Certified bond orders and spin densities of a six-site cluster with seven bonds in the Hubbard model

The six sites have one orbital each, and the seven bonds are 1–2–3–4–5, 2–4, 2–5 and 2–6. The Hamiltonian is H = −Σ tᵢⱼhᵢⱼ + U Σ nᵢ↑nᵢ↓, where hᵢⱼ = Σσ (c†ᵢσ cⱼσ + h.c.) hops along a bond. The hopping tᵢⱼ is 0.5 on 2–3 and 2–5, and 1 on the other bonds, with U = 3.

Consider the lowest state of this finite lattice model with three electrons and total spin S = Sᶻ = 1/2, or the equal mixture if there are several. We bound its expectation values of 12 local operators X, such as h₃₄, Sᶻ₁, n₁↑n₁↓ and S₃·S₄. A bond's order is ⟨hᵢⱼ⟩/2.

Bounds are rounded outwards (lower ones down, upper ones up, after a tiny safety margin that can shift even round values). Ratios and percentages come from the printed numbers.

The one-electron levels are −2.373, −0.717, 0 (twice), 1.349 and 1.741, so three free electrons leave an open shell, with one in the orbital at −0.717. Site by site, the frontier orbital is (0.50, 0.36, −0.33, −0.41, −0.33, 0.50) at −0.717. A numerical eigenvector of spin 1/2 over 90 determinants shows that the lowest doublet has ⟨H⟩ ≤ −4.6481, against −4.3760 for the best determinant found, a correlation energy of 0.2721. So that doublet's ⟨X⟩ lies between the least and greatest values over all moments that obey its ceiling on ⟨H⟩, make ⟨A†B⟩ a positive semidefinite matrix, and have ⟨A†Z⟩ = 0 for Z = Σnᵢ − 3 and the total Sᶻ − 1/2 and S⁺. Operators that lead to an impossible sector are set to annihilate the state. They are also invariant under the four permutations of the sites that preserve H. A and B run over 1, cᵢσ, nᵢ, nᵢ↑nᵢ↓, cᵢ↑cᵢ↓ and the spins Sᵢ and the families below, together with adjoints, spin-rotated images and i ↔ j.

level | added | moments | ⟨H⟩ ≥ | room under the ceiling | room/correlation energy | seconds for all X
1 | nᵢ↓cᵢ↑ on the 6 sites | 154 | −4.7834 | 0.1353 | 50% | 1.2
2 | Sᶻᵢcⱼ↑ + S⁻ᵢcⱼ↓ on the 7 bonds | 312 | −4.6850 | 0.0369 | 14% | 3.5
3 | Sᶻᵢcₖ↑ + S⁻ᵢcₖ↓ on the 8 pairs i, k two bonds apart; c†ⱼ↓cᵢ↑cᵢ↓ on the 7 bonds; c†ᵢσ cⱼσ′ and cᵢσ cⱼσ′ on the 7 bonds | 838 | −4.6496 | 0.0015 | 0.55% | 27
4 | stationarity conditions, ⟨[H, A†B]⟩ = 0, true of any eigenstate, for A and B of the form cᵢ↑ or nᵢ↓cᵢ↑ | 854 | −4.6495 | 0.0014 | 0.51% | 24

Each end of each interval on ⟨X⟩ has its own verified certificate.

X | free electrons | level 1 | level 2 | level 3 | level 4 | symmetry-averaged trial state
h₁₂ | 0.926 | [0.61, 1.08] | [0.72, 0.99] | [0.8175, 0.8704] | [0.8415, 0.8471] | 0.8441
h₂₃ | 0.587 | [0.32, 0.82] | [0.47, 0.74] | [0.5993, 0.6489] | [0.6217, 0.6268] | 0.6249
h₂₄ | 0.970 | [0.49, 1.16] | [0.69, 1.05] | [0.8550, 0.9220] | [0.8848, 0.8921] | 0.8888
h₃₄ | 1.028 | [0.80, 1.16] | [0.887, 1.087] | [0.9727, 1.0136] | [0.9915, 0.9961] | 0.9940
h₃₄ − h₂₃ | 0.441 | [0.09, 0.71] | [0.21, 0.55] | [0.3360, 0.4022] | [0.3663, 0.3725] | 0.3691
Sᶻ₁ | 0.123 | [0.024, 0.215] | [0.095, 0.176] | [0.1364, 0.1503] | [0.1425, 0.1445] | 0.1437
Sᶻ₂ | 0.063 | [−0.11, 0.19] | [−0.011, 0.115] | [0.0308, 0.0541] | [0.0411, 0.0434] | 0.0420
Sᶻ₃ | 0.053 | [−0.04, 0.18] | [0.009, 0.101] | [0.0449, 0.0591] | [0.0511, 0.0530] | 0.0520
n₁↑n₁↓ | 0.018 | [−0.001, 0.033] | [0.000, 0.019] | [0.0055, 0.0096] | [0.0073, 0.0078] | 0.0075
n₂↑n₂↓ | 0.159 | [0.000, 0.145] | [0.036, 0.116] | [0.0651, 0.0812] | [0.0726, 0.0739] | 0.0734
S₂·S₃ | −0.027 | [−0.38, 0.31] | [−0.085, −0.005] | [−0.0466, −0.0351] | [−0.0425, −0.0390] | −0.0408
S₃·S₄ | −0.092 | [−0.39, 0.31] | [−0.153, −0.057] | [−0.1221, −0.1068] | [−0.1159, −0.1132] | −0.1149

Level 1 proves that ⟨h₃₄⟩ > ⟨h₂₃⟩. Level 3 proves that the interaction lowers ⟨n₁↑n₁↓⟩ and that the interaction lowers ⟨S₃·S₄⟩. Subtracting level 4's intervals of h₃₄ and h₂₃ would give [0.3647, 0.3744], 1.56 times as wide as bounding the difference itself.

A worse trial state raises the ceiling. At level 3 the interval for h₂₃ then grows like this:

ceiling raised by | room | interval | width/√room
0 | 0.0015 | [0.5993, 0.6489] | 1.3
0.001 | 0.0025 | [0.5917, 0.6562] | 1.3
0.004 | 0.0055 | [0.5755, 0.6718] | 1.3
0.02 | 0.0215 | [0.5262, 0.7173] | 1.3

From the first row to the third, the width goes as the room to the power 0.51, near the ½ expected if the least energy at fixed ⟨X⟩ is quadratic in ⟨X⟩.